LiH₂⁴⁺ as a scalene triangle: a lower bound from the local energy, built term by term

An electron moves around these fixed nuclei, with positions (x, y, z) in bohr:
  1: charge 3 at (0, 0.1, 0)
  2: charge 1 at (−1, −1.1, 0)
  3: charge 1 at (1.3, −1.1, 0)
E is the ground-state energy. In atomic units, without the constant repulsion between the nuclei, H = −∇²/2 + V, where V is the sum over the nuclei of −(charge)/(distance from the nucleus). Write Δ for ∇².
A variational calculation with many Gaussians gives E ≈ −5.714 (computed). The task is to prove a lower bound without a basis set.

Terms that are alike share a coefficient, and are written as sums:
  Σ is over all the nuclei
  Σ_A is over nucleus 1
  Σ_B is over nucleus 2
  Σ_C is over nucleus 3
  Σ_K is over the pair (1, 2), 1.6 apart
  Σ_L is over the pair (1, 3), 1.8 apart
  Σ_M is over the pair (2, 3), 2.3 apart
Inside a sum, a is the electron's distance from the first nucleus and b from the second. So |∇a| = 1 and Δa = 2/a, and c = ∇a·∇b is the cosine of the angle between the directions to the two nuclei. Also r² = x² + y² + z².

The local energy of φ = exp(−S) is
  W = Hφ/φ = V + ΔS/2 − |∇S|²/2.
For any state ψ, integration by parts gives ⟨ψ|H − W|ψ⟩ = ∫|∇ψ − ψ∇φ/φ|²/2 ≥ 0, so E ≥ inf W (Barta's inequality). Here S must be finite inside the region. It may have cusps, but no kink across a surface, which would add a delta function to W. W is concave in the coefficients of S, so optimizing them is a convex problem with one constraint for each configuration, and only a few constraints are active. Adding a multiple of f to S changes W at the rate Δf/2 − ∇S·∇f. It can raise the best bound by at most its coefficient times the sum of these rates, weighted by the active constraints' Lagrange multipliers. Limits are for ε → 0⁺. Where W diverges, the constraint is that its leading coefficient is not negative, and the rates are those of that coefficient. The rates use the printed coefficients. Multipliers and optimized values are only computed. The multipliers add up to 1, apart from those where W diverges, and negligible ones are left out. “Proved” means that W ≥ the bound was verified for all configurations by interval arithmetic on boxes, with 1/r as a coordinate far away, and with each pole bounded through its coefficient. Proved bounds are rounded down, and the gaps and their percentages come from the bounds and E as printed.

Start with S = α Σ_A(a) + β Σ_B(a) + γ Σ_C(a), a product of orbitals on all the nuclei. W's poles at the nuclei must not be negative, so α ≥ 3, β ≥ 1 and γ ≥ 1. But far away all the ∇a are parallel, so |∇S|² tends to at least 25, and the best bound is only −25/2. S needs each cusp only near its own nucleus.

Each new term comes from a scan of simple ones, with additive constants sized from the variational calculation. Every candidate in turn is added, with all the coefficients roughly optimized, and one is picked by how close its bound comes to the computed E, with a penalty for a long formula. The other candidates shown are sampled afterwards, favouring those that gain, but leaving out any that beat it or nearly tie. Pairs of the candidates shown are tried too, though some may be skipped. A pair is kept only if it looks clearly better than those tried that include the term picked and have no tiny coefficient. The search also tries dropping a term that it added earlier. These tries are reported only when they are adopted.

Round 1. About 320 candidates are tried for a term δf, including these:
  f = ln(Σ(exp(−4a))), for which, with m for the sum, ∇m = Σ((−4 exp(−4a))∇a), Δm = Σ((16 − 8/a) exp(−4a)) and Δf = Δm/m − |∇m|²/m².
  f = (x³ − 3xy²)/(0.05 + r²)³, Δf = −54x³/(0.05 + r²)⁴ + 162xy²/(0.05 + r²)⁴ + 48r²x³/(0.05 + r²)⁵ − 144r²xy²/(0.05 + r²)⁵.
  f = ln(5 Σ_A(exp(−1.5a)) + Σ_B(exp(−1.5a)) + Σ_C(exp(−1.5a))).
  f = Σ_B(√(0.5 + a²)), Δf = Σ_B(3/√(0.5 + a²) − a²/((0.5 + a²)√(0.5 + a²))).
  f = Σ_C(ln(0.2 + a²)), Δf = Σ_C(6/(0.2 + a²) − 4a²/(0.2 + a²)²).
  f = Σ_K(ln(0.5 + (a − b)²)), Δf = Σ_K(4(a − b)/(a(0.5 + (a − b)²)) − 4(a − b)/(b(0.5 + (a − b)²)) + 4(1 − c)/(0.5 + (a − b)²) + 8(a − b)²(c − 1)/(0.5 + (a − b)²)²).
  f = Σ_C(ln(0.5 + a²)), Δf = Σ_C(6/(0.5 + a²) − 4a²/(0.5 + a²)²).
With all the coefficients optimized again:
  f | best δ | bound
  ln(Σ(exp(−4a))) | −0.23 | −6.06
  (x³ − 3xy²)/(0.05 + r²)³ | no gain (meaning under about 1% of what is left to gain)
  ln(5 Σ_A(exp(−1.5a)) + Σ_B(exp(−1.5a)) + Σ_C(exp(−1.5a))) | −0.98 | −5.78
  Σ_B(√(0.5 + a²)) | −0.22 | −11.50
  Σ_C(ln(0.2 + a²)) | no gain
  Σ_K(ln(0.5 + (a − b)²)) | −0.37 | −9.30
  Σ_C(ln(0.5 + a²)) | no gain
Keep ln(5 Σ_A(exp(−1.5a)) + Σ_B(exp(−1.5a)) + Σ_C(exp(−1.5a))), so that S = α Σ_A(a) + β Σ_B(a) + γ Σ_C(a) + δ ln(5 Σ_A(exp(−1.5a)) + Σ_B(exp(−1.5a)) + Σ_C(exp(−1.5a))).
With δ = −1, γ = 0.025, β = 0.03 and α = 1.57, E ≥ −5.786 is proved, which leaves a gap of 0.072 to the computed E.

Round 2. About 310 candidates are tried for a term ηf, including these:
  f = Σ_B(1/(0.5 + a²)), Δf = Σ_B(8a²/(0.5 + a²)³ − 6/(0.5 + a²)²).
  f = Σ_M(ln(0.5 + ab)), Δf = Σ_M(2a/(b(0.5 + ab)) + 2b/(a(0.5 + ab)) + 2c/(0.5 + ab) − a²/(0.5 + ab)² − b²/(0.5 + ab)² − 2abc/(0.5 + ab)²).
  f = ln(Σ_A(exp(−2.5a)) + 0.7 Σ_B(exp(−2.5a)) + Σ_C(exp(−2.5a))).
  f = Σ_K(ln(a + b)), Δf = Σ_K(2/(a(a + b)) + 2/(b(a + b)) − 2(1 + c)/(a + b)²).
  f = Σ_K((a − b)³), Δf = Σ_K(−6a²/b + 30a + 6b²/a − 30b − 12ac + 12bc).
  f = Σ_L(1/(a² + b²)), Δf = Σ_L(−12/(a² + b²)² + 8a²/(a² + b²)³ + 8b²/(a² + b²)³ + 16abc/(a² + b²)³).
  f = ln(Σ(exp(−6a))), for which, with m for the sum, ∇m = Σ((−6 exp(−6a))∇a), Δm = Σ((36 − 12/a) exp(−6a)) and Δf = Δm/m − |∇m|²/m².
With all the coefficients optimized again:
  f | best η | bound
  Σ_B(1/(0.5 + a²)) | 0.035 | −5.779
  Σ_M(ln(0.5 + ab)) | −0.027 | −5.782
  ln(Σ_A(exp(−2.5a)) + 0.7 Σ_B(exp(−2.5a)) + Σ_C(exp(−2.5a))) | 0.13 | −5.767
  Σ_K(ln(a + b)) | −0.083 | −5.757
  Σ_K((a − b)³) | 0.00068 | −5.782
  Σ_L(1/(a² + b²)) | 0.021 | −5.781
  ln(Σ(exp(−6a))) | no gain
Keep Σ_K(ln(a + b)), so that S = α Σ_A(a) + β Σ_B(a) + γ Σ_C(a) + δ ln(5 Σ_A(exp(−1.5a)) + Σ_B(exp(−1.5a)) + Σ_C(exp(−1.5a))) + η Σ_K(ln(a + b)).
With η = −0.083, δ = −0.99, γ = 0.024, β = 0.076 and α = 1.62, E ≥ −5.758 is proved, which leaves a gap of 0.044.
At the optimum, the active constraints are:
  (1) (0.4, 0.34, 0), 0.47 from nucleus 1: multiplier 0.31
  (2) (−0.2, −0.21, 0), 0.37 from nucleus 1: multiplier 0.3
  (3) (−0.02, 0.29, 0), 0.19 from nucleus 1: multiplier 0.25
  (4) (0.08, −0.24, 0.48), 0.59 from nucleus 1: multiplier 0.14
  (5) (ε − 1, −1.1, 0), on nucleus 2: εW → β − 0.992δ + 0.64η − 1 (to three digits), multiplier 0.043

Round 3. About 310 candidates are tried for a term ζf, including these:
  f = (x³ − 3xy²)/(0.05 + r²)³.
  f = Σ_L(1/(a + b)), Δf = Σ_L(−2/(a(a + b)²) − 2/(b(a + b)²) + 4(1 + c)/(a + b)³).
  f = Σ_M(ln(a + b)), Δf = Σ_M(2/(a(a + b)) + 2/(b(a + b)) − 2(1 + c)/(a + b)²).
  f = ln(Σ(exp(−2.5a))), for which, with m for the sum, ∇m = Σ((−2.5 exp(−2.5a))∇a), Δm = Σ((6.25 − 5/a) exp(−2.5a)) and Δf = Δm/m − |∇m|²/m².
  f = ln(Σ(1/(2 + a))), for which, with m for the sum, ∇m = Σ((−1/(2 + a)²)∇a), Δm = Σ(2/(2 + a)³ − 2/(a(2 + a)²)) and Δf = Δm/m − |∇m|²/m².
  f = Σ_K(a/(a + b)), Δf = Σ_K(2/(a(a + b)) − 2(2 + c)/(a + b)² − 2a/(b(a + b)²) + 4a(1 + c)/(a + b)³).
  f = Σ_M(a/(0.5 + b)), Δf = Σ_M(2/(a(0.5 + b)) − 2a/(b(0.5 + b)²) − 2c/(0.5 + b)² + 2a/(0.5 + b)³).
The rates are left out, because not all their weighted sums are reliable.
With all the coefficients optimized again:
  f | best ζ | bound
  (x³ − 3xy²)/(0.05 + r²)³ | no gain
  Σ_L(1/(a + b)) | 0.053 | −5.747
  Σ_M(ln(a + b)) | no gain
  ln(Σ(exp(−2.5a))) | 0.090 | −5.744
  ln(Σ(1/(2 + a))) | 0.077 | −5.756
  Σ_K(a/(a + b)) | −0.0090 | −5.756
  Σ_M(a/(0.5 + b)) | 0.010 | −5.756
Keep ln(Σ(exp(−2.5a))), so that S = α Σ_A(a) + β Σ_B(a) + γ Σ_C(a) + δ ln(5 Σ_A(exp(−1.5a)) + Σ_B(exp(−1.5a)) + Σ_C(exp(−1.5a))) + η Σ_K(ln(a + b)) + ζ ln(Σ(exp(−2.5a))).
With ζ = 0.09, η = −0.08, δ = −1.22, γ = 0.02, β = 0.0684 and α = 1.504, E ≥ −5.745 is proved, which leaves a gap of 0.031.
At the optimum, the active constraints are:
  (1) (0.26, 0.35, 0), 0.36 from nucleus 1: multiplier 0.48
  (2) (−0.18, −0.22, 0), 0.37 from nucleus 1: multiplier 0.31
  (3) (−0.03, 0.28, 0), 0.18 from nucleus 1: multiplier 0.12
  (4) (−0.3, −0.64, 0), 0.80 from nucleus 1: multiplier 0.09
  (5) (ε − 1, −1.1, 0), on nucleus 2: εW → β − 0.992δ + 0.64η − 2.44ζ − 1 (to three digits), multiplier 0.0052

Round 4. About 300 candidates are tried for a term κf, including these:
  f = x²/(0.2 + r²), Δf = 2/(0.2 + r²) − 14x²/(0.2 + r²)² + 8r²x²/(0.2 + r²)³.
  f = Σ_K((a − b)²), Δf = Σ_K(12 − 4a/b − 4b/a − 4c).
  f = Σ_K(1/(a + b)), Δf = Σ_K(−2/(a(a + b)²) − 2/(b(a + b)²) + 4(1 + c)/(a + b)³).
  f = Σ_L(ln(a + b)), Δf = Σ_L(2/(a(a + b)) + 2/(b(a + b)) − 2(1 + c)/(a + b)²).
One more from the sample is left out, because its weighted sum of rates is unreliable.
With all the coefficients optimized again:
  f | rates at (1), (2), (3), (4), (5) | weighted sum | best κ | bound
  x²/(0.2 + r²) | −1.4, −0.021, 3.4, 0.52, 0 | −0.22 | no gain
  Σ_K((a − b)²) | −7.0, 10, −11, 4.0, −3.1 | −1.2 | −0.0018 | −5.7426
  Σ_K(1/(a + b)) | 0.89, −1.4, 0.30, −0.65, −0.41 | −0.031 | −0.085 | −5.7427
  Σ_L(ln(a + b)) | −0.36, 0.0049, −0.23, −0.61, 0 | −0.25 | −0.080 | −5.7301
Keep Σ_L(ln(a + b)), so that S = α Σ_A(a) + β Σ_B(a) + γ Σ_C(a) + δ ln(5 Σ_A(exp(−1.5a)) + Σ_B(exp(−1.5a)) + Σ_C(exp(−1.5a))) + η Σ_K(ln(a + b)) + ζ ln(Σ(exp(−2.5a))) + κ Σ_L(ln(a + b)).
With κ = −0.08, ζ = 0.1, η = −0.07, δ = −1.28, γ = 0.059, β = 0.0627 and α = 1.4742, E ≥ −5.7306 is proved, which leaves a gap of 0.017.
At the optimum, the active constraints are:
  (1) (0.02, −0.05, 0.6), 0.62 from nucleus 1: multiplier 0.85
  (2) (−0.41, −0.62, 0.49), 0.90 from nucleus 2: multiplier 0.05
  (3) (0.11, 0.41, 0), 0.33 from nucleus 1: multiplier 0.05
  (4) (−0.37, −0.65, 0), 0.77 from nucleus 2: multiplier 0.03
  (5) (0.27, −0.06, 0), 0.31 from nucleus 1: multiplier 0.02
  (6) (ε, 0.1, 0), on nucleus 1: εW → α − 1.45δ + 0.64η − 2.42ζ + 0.565κ − 3 (to three digits), multiplier 1.3

Round 5. About 300 candidates are tried for a term νf, including these:
  f = ln(Σ_A(exp(−2.5a)) + 0.2 Σ_B(exp(−2.5a)) + Σ_C(exp(−2.5a))).
  f = Σ_M(ln(0.5 + ab)).
  f = ln(Σ_A(exp(−1.5a)) + 0.03 Σ_B(exp(−1.5a)) + Σ_C(exp(−1.5a))).
  f = Σ_K(b/(0.1 + a)), Δf = Σ_K(2/(b(0.1 + a)) − 2b/(a(0.1 + a)²) − 2c/(0.1 + a)² + 2b/(0.1 + a)³).
  f = Σ_B(ln(0.5 + a²)), Δf = Σ_B(6/(0.5 + a²) − 4a²/(0.5 + a²)²).
  f = ln(Σ(1/(0.1 + a²))), for which, with m for the sum, ∇m = Σ((−2a/(0.1 + a²)²)∇a), Δm = Σ(8a²/(0.1 + a²)³ − 6/(0.1 + a²)²) and Δf = Δm/m − |∇m|²/m².
One more from the sample is left out, because its weighted sum of rates is unreliable.
With all the coefficients optimized again:
  f | rates at (1), (2), (3), (4), (5), (6) | weighted sum | best ν | bound
  ln(Σ_A(exp(−2.5a)) + 0.2 Σ_B(exp(−2.5a)) + Σ_C(exp(−2.5a))) | 3.56, 3.90, 0.287, 3.05, −0.414, −2.46 | 0.12 | 0.023 | −5.7277
  Σ_M(ln(0.5 + ab)) | −0.33, 1.1, −1.9, 2.8, 1.4, 0 | −0.21 | −0.0085 | −5.7291
  ln(Σ_A(exp(−1.5a)) + 0.03 Σ_B(exp(−1.5a)) + Σ_C(exp(−1.5a))) | 2.0, 2.3, 0.32, 1.9, −0.54, −1.4 | 0.057 | 0.037 | −5.7285
  Σ_K(b/(0.1 + a)) | 7.9, 4.4, 14, 7.0, 18, −160 | −200 | −0.000053 | −5.7267
  Σ_B(ln(0.5 + a²)) | −0.37, 2.6, −2.5, 5.0, −0.70, 0 | −0.17 | −0.0072 | −5.7296
  ln(Σ(1/(0.1 + a²))) | 4.3, 1.5, 0.85, 0.42, −0.10, 0 | 3.8 | 0.0013 | −5.7265
Keep ln(Σ(1/(0.1 + a²))), so that S = α Σ_A(a) + β Σ_B(a) + γ Σ_C(a) + δ ln(5 Σ_A(exp(−1.5a)) + Σ_B(exp(−1.5a)) + Σ_C(exp(−1.5a))) + η Σ_K(ln(a + b)) + ζ ln(Σ(exp(−2.5a))) + κ Σ_L(ln(a + b)) + ν ln(Σ(1/(0.1 + a²))).
With ν = 0.0013, κ = −0.08, ζ = 0.09, η = −0.078, δ = −1.24, γ = 0.06, β = 0.0668 and α = 1.5131, E ≥ −5.7271 is proved, which leaves a gap of 0.013.
At the optimum, the active constraints are:
  (1) (0.01, −0.07, 0.73), 0.75 from nucleus 1: multiplier 0.66
  (2) (0.05, 0.23, 0), 0.14 from nucleus 1: multiplier 0.14
  (3) (−0.36, −0.62, 0), 0.80 from nuclei 1 and 2: multiplier 0.08
  (4) (0.07, −0.18, 0), 0.29 from nucleus 1: multiplier 0.07
  (5) (−0.03, −0.05, 0), 0.15 from nucleus 1: multiplier 0.05
  (6) (ε, 0.1, 0), on nucleus 1: εW → α − 1.45δ + 0.64η − 2.42ζ + 0.565κ − 3 (to three digits), multiplier 0.38

Round 6. About 300 candidates are tried for a term τf, including these:
  f = ln(Σ_A(exp(−2.5a)) + 0.2 Σ_B(exp(−2.5a)) + Σ_C(exp(−2.5a))).
  f = Σ_A(1/(0.2 + a²)), Δf = Σ_A(8a²/(0.2 + a²)³ − 6/(0.2 + a²)²).
  f = √(0.5 + r²), Δf = 3/√(0.5 + r²) − r²/((0.5 + r²)√(0.5 + r²)).
  f = ln(Σ_A(exp(−3a)) + Σ_B(exp(−3a)) + 5 Σ_C(exp(−3a))).
  f = Σ_M(ln(0.5 + ab)).
  f = Σ_C(√(0.5 + a²)), Δf = Σ_C(3/√(0.5 + a²) − a²/((0.5 + a²)√(0.5 + a²))).
  f = Σ_M((a − b)²/(a + b)²), Δf = Σ_M(4(a − b)/(a(a + b)²) − 4(a − b)/(b(a + b)²) + 4(1 − c)/(a + b)² − 4(a − b)²/(a(a + b)³) − 4(a − b)²/(b(a + b)³) + 12(1 + c)(a − b)²/(a + b)⁴).
With all the coefficients optimized again:
  f | rates at (1), (2), (3), (4), (5), (6) | weighted sum | best τ | bound
  ln(Σ_A(exp(−2.5a)) + 0.2 Σ_B(exp(−2.5a)) + Σ_C(exp(−2.5a))) | 4.3, −10, 3.1, −1.2, −8.7, −2.5 | 0.22 | 0.024 | −5.7241
  Σ_A(1/(0.2 + a²)) | 7.7, −37, 6.0, −2.0, −34, 0 | −1.5 | −0.00055 | −5.7257
  √(0.5 + r²) | −0.94, 0.98, −0.64, 1.2, 1.9, 0 | −0.36 | −0.0030 | −5.7256
  ln(Σ_A(exp(−3a)) + Σ_B(exp(−3a)) + 5 Σ_C(exp(−3a))) | 5.34, −11.5, 1.50, −0.802, −9.75, −2.90 | 0.39 | 0.0090 | −5.7242
  Σ_M(ln(0.5 + ab)) | −0.59, −1.8, 2.8, 2.4, 2.5, 0 | −0.12 | −0.0071 | −5.7258
  Σ_C(√(0.5 + a²)) | −0.24, −0.72, 0.13, 2.7, 1.8, 0 | 0.030 | 0.058 | −5.7253
  Σ_M((a − b)²/(a + b)²) | 0.16, 0.17, −0.86, 0.30, 0.13, 0 | 0.088 | 0.012 | −5.7259
Keep ln(Σ_A(exp(−2.5a)) + 0.2 Σ_B(exp(−2.5a)) + Σ_C(exp(−2.5a))), so that S = α Σ_A(a) + β Σ_B(a) + γ Σ_C(a) + δ ln(5 Σ_A(exp(−1.5a)) + Σ_B(exp(−1.5a)) + Σ_C(exp(−1.5a))) + η Σ_K(ln(a + b)) + ζ ln(Σ(exp(−2.5a))) + κ Σ_L(ln(a + b)) + ν ln(Σ(1/(0.1 + a²))) + τ ln(Σ_A(exp(−2.5a)) + 0.2 Σ_B(exp(−2.5a)) + Σ_C(exp(−2.5a))).
With τ = 0.024, ν = 0.001, κ = −0.08, ζ = 0.094, η = −0.074, δ = −1.284, γ = 0.059, β = 0.0636 and α = 1.5155, E ≥ −5.7244 is proved, which leaves a gap of 0.010.

In all, S = 1.5155 Σ_A(a) + 0.0636 Σ_B(a) + 0.059 Σ_C(a) − 1.284 ln(5 Σ_A(exp(−1.5a)) + Σ_B(exp(−1.5a)) + Σ_C(exp(−1.5a))) − 0.074 Σ_K(ln(a + b)) + 0.094 ln(Σ(exp(−2.5a))) − 0.08 Σ_L(ln(a + b)) + 0.001 ln(Σ(1/(0.1 + a²))) + 0.024 ln(Σ_A(exp(−2.5a)) + 0.2 Σ_B(exp(−2.5a)) + Σ_C(exp(−2.5a)))
gives E ≥ −5.7244. The gap is 0.18% of the binding energy, −E.